Casimir bounds for Ni₁₂ as a polyhedron of 8 triangles and 6 quadrilaterals

All 12 sites are Ni²⁺ (s = 1). H = Σ J Sᵢ·Sⱼ over 24 bonds (model values, cm⁻¹):
J = 20 on the path 1–2–…–12, 1–6, 1–9, 2–10, 3–6, 3–10, 3–11, 4–11, 5–7, 6–9, 7–9, 7–11, 8–12, 10–12
Bound E₀, the lowest of its 531,441 energies, by splitting H into solvable pieces.

Bounds are rounded outwards (lower ones down, upper ones up). Gaps, the slack and its shares come from the printed numbers.

If H is a sum of pieces, E₀ is at least the sum of their lowest eigenvalues. S(A) sums the spins on the sites A, so S(A)² = Σ s(s+1) + 2Σ Sᵢ·Sⱼ. Two such spins of sizes a and b, coupled to c (written a ⊗ b → c), have S(A)·S(B) = [c(c+1) − a(a+1) − b(b+1)]/2. Images are under the 12 symmetries generated by (3 10)(4 12)(5 8)(6 9), (1 2)(3 6)(4 5)(7 11)(8 12)(9 10) and (1 4)(2 5)(3 6)(7 10)(8 12)(9 11).

Minimizing each bond, E₀ ≥ −24×20×1×(1 + 1) = −960. That would need S₃·S(2,4,6,10,11) = −5×2 = −10, below its minimum −6.

A star is a site with some of its neighbours. A linear program shares the couplings among stars:
  10 S₃·S(2,4,6,10,11) ≥ −10×1×(5 + 1) = −60 [6 images]
  10 S₁·S(2,6,9) ≥ −10×1×(3 + 1) = −40 [6 images]
Pairs in several pieces get their full J: 2×10 = 20 on 1–2, 1–6, 3–6, 3–10 (and pairs equivalent by symmetry). So E₀ ≥ −6×60 − 6×40 = −600. Triangles such as S(1,6,9)² gain nothing. Bicliques such as S(1,3)·S(2,6) gain nothing.

S(A)², S(B)² and S(A)·S(B) commute, so mixed pieces are solvable too, bonded or not:
  −1.1 S₁·S(3,5,6,7,10) + 0.275 S(3,5,6,7,10)² is least at 1 ⊗ 2 → 3: −1.1×2 + 0.275×6 = −0.55 [12 images]
  −0.45 S(1,5,6)·S(3,10,11) + 0.225 S(1,5,6)² + 0.125 S(3,10,11)² is least at 0 ⊗ 0 → 0: −0.45×0 + 0.225×0 + 0.125×0 = 0 [6 images]
  6.95 S₃·S(2,4,6,10,11) + 0.875 S(2,4,6,10,11)² is least at 1 ⊗ 3 → 2: 6.95×(−4) + 0.875×12 = −17.3 [6 images]
  −0.75 S(1,6)·S(7,10,11) + 0.25 S(1,6)² + 0.25 S(7,10,11)² is least at 2 ⊗ 3 → 5: −0.75×6 + 0.25×6 + 0.25×12 = 0 [12 images]
  −1.3 S₃·S(1,7,9,11) + 0.325 S(1,7,9,11)² is least at 1 ⊗ 2 → 3: −1.3×2 + 0.325×6 = −0.65 [12 images]
  9.7 S₁·S(2,6,9) + 1.6 S(2,6,9)² is least at 1 ⊗ 3 → 2: 9.7×(−4) + 1.6×12 = −19.6 [6 images]
  0.6 S₁·S₂ ≥ −0.6×1×(1 + 1) = −1.2; likewise S₄·S₅ and S₈·S₁₂
  −0.35 S₁·S₃ ≥ −0.35×1×1 = −0.35 [12 images]
  −1.1 S₁·S₇ ≥ −1.1×1×1 = −1.1; likewise S₂·S₁₁, S₃·S₁₂, S₄·S₁₀, S₅·S₉ and S₆·S₈
  0.2 S₃·S₆ ≥ −0.2×1×(1 + 1) = −0.4; likewise S₇·S₁₁ and S₉·S₁₀
Pairs in several pieces get their full J: 2×9.7 + 0.6 = 20 on 1–2; 3.2 + 1.75 + 0.55 − 0.35 − 2×0.45 − 0.75 − 2×1.1 − 1.3 = 0 on 1–3; 1.75 + 0.45 − 2×1.1 = 0 on 1–5; 9.7 + 6.95 + 1.75 + 0.65 + 2×0.55 + 0.5 + 0.45 − 1.1 = 20 on 1–6; 2×1.75 + 2×0.65 − 2×0.75 − 3×1.1 = 0 on 1–7; 2×0.65 + 2×0.55 − 2×0.45 − 2×0.75 = 0 on 1–11; 2×6.95 + 4×0.65 + 4×0.55 + 4×0.5 + 0.2 − 2×0.45 = 20 on 3–6; 2×1.75 + 2×0.65 + 6×0.55 + 2×0.5 − 2×0.45 − 4×0.75 − 4×1.3 = 0 on 3–7; 2×6.95 + 3.2 + 1.75 + 2×0.65 + 4×0.55 + 2×0.5 + 3×0.25 − 2×0.75 − 2×1.3 = 20 on 3–10 (and pairs equivalent by symmetry). Subtract the squares' s(s+1) terms, 108.45×2 = 216.9. So E₀ ≥ −12×0.55 − 6×17.3 − 12×0.65 − 6×19.6 − 3×1.2 − 12×0.35 − 6×1.1 − 3×0.4 − 216.9 = −468.3.

Any state's mean energy bounds E₀ from above. A collinear state with 2, 4, 6, 7, 8, 10 down frustrates 1–9, 2–10, 3–11, 6–7, 7–8, 11–12 and gives −18×20 + 6×20 = −240. In a coupled state Sᵢ acts as gᵢS(A) (projection theorem), with g = 1 at first. Joining A to B adds the energy K times the product S(A)·S(B), where K = Σ J gᵢgⱼ over the bonds between them:
  Align S(1,10) to 2: g = 1/2.
  Align S(2,9) to 2: g = 1/2.
  Align S(3,5) to 2: g = 1/2.
  Align S(4,6) to 2: g = 1/2.
  Align S(7,12) to 2: g = 1/2.
  Align S(8,11) to 2: g = 1/2.
  S(3,5) with S(4,6), 2 ⊗ 2 → 0: product (0 − 6 − 6)/2 = −6, K = 4×20×(1/2)×(1/2) = 20, energy −120.
  S(1,10) with S(2,9), 2 ⊗ 2 → 0: product (0 − 6 − 6)/2 = −6, K = 4×20×(1/2)×(1/2) = 20, energy −120.
  S(7,12) with S(8,11), 2 ⊗ 2 → 0: product (0 − 6 − 6)/2 = −6, K = 4×20×(1/2)×(1/2) = 20, energy −120.
So E₀ ≤ −3×120 = −360, with S = 0.

method | certified E₀ | relative gap to −412.51
24 bonds | ≥ −960.00 | 133%
+ 180 stars | ≥ −600.00 | 45%
+ 8 triangles | ≥ −600.00 | 45%
+ 15 bicliques | ≥ −600.00 | 45%
78 pieces as above | ≥ −468.30 | 14%
best mixed pieces found on pairs, ≤ 6 connected sites, stars or bicliques (0.1 s) | ≥ −464.44 | 13%
SDP, ⟨O†O⟩ ≥ 0 for O linear in the spins (10 moments, <0.1 s) | ≥ −600.01 | 45%
SDP, O quadratic (232 moments, 0.3 s) | ≥ −429.63 | 4.2%
collinear | ≤ −240.00 | 42%
coupled | ≤ −360.00 | 13%
matrix-product state (80 multiplets kept, S = 0, 1 s) | ≤ −412.51 | 0

Uncertified ⟨Sᵢ·Sⱼ⟩, averaged over images, in the matrix-product state (coupled state in brackets): −1.582 (−1.500) on 1–2, −0.761 (−0.750) on 1–6, −1.424 (−1.500) on 3–6, −0.412 (0.000) on 3–10. The last split's slack, −412.51 + 468.3 = 55.79, divides among its pieces by how far their means in that state (from unrounded correlations) exceed their minima:
piece | mean | minimum | share with images
−1.1 S₁·S(3,5,6,7,10) + 0.275 S(3,5,6,7,10)² | 0.31 | −0.55 | 18%
−0.75 S(1,6)·S(7,10,11) + 0.25 S(1,6)² + 0.25 S(7,10,11)² | 0.77 | 0 | 17%
−1.3 S₃·S(1,7,9,11) + 0.325 S(1,7,9,11)² | 0.08 | −0.65 | 16%
9.7 S₁·S(2,6,9) + 1.6 S(2,6,9)² | −18.2 | −19.6 | 15%
6.95 S₃·S(2,4,6,10,11) + 0.875 S(2,4,6,10,11)² | −16.1 | −17.3 | 13%
−0.45 S(1,5,6)·S(3,10,11) + 0.225 S(1,5,6)² + 0.125 S(3,10,11)² | 0.86 | 0 | 9%
−1.1 S₁·S₇ | −0.49 | −1.1 | 7%
−0.35 S₁·S₃ | −0.20 | −0.35 | 3%
0.6 S₁·S₂ | −0.95 | −1.2 | 1%
0.2 S₃·S₆ | −0.28 | −0.4 | 1%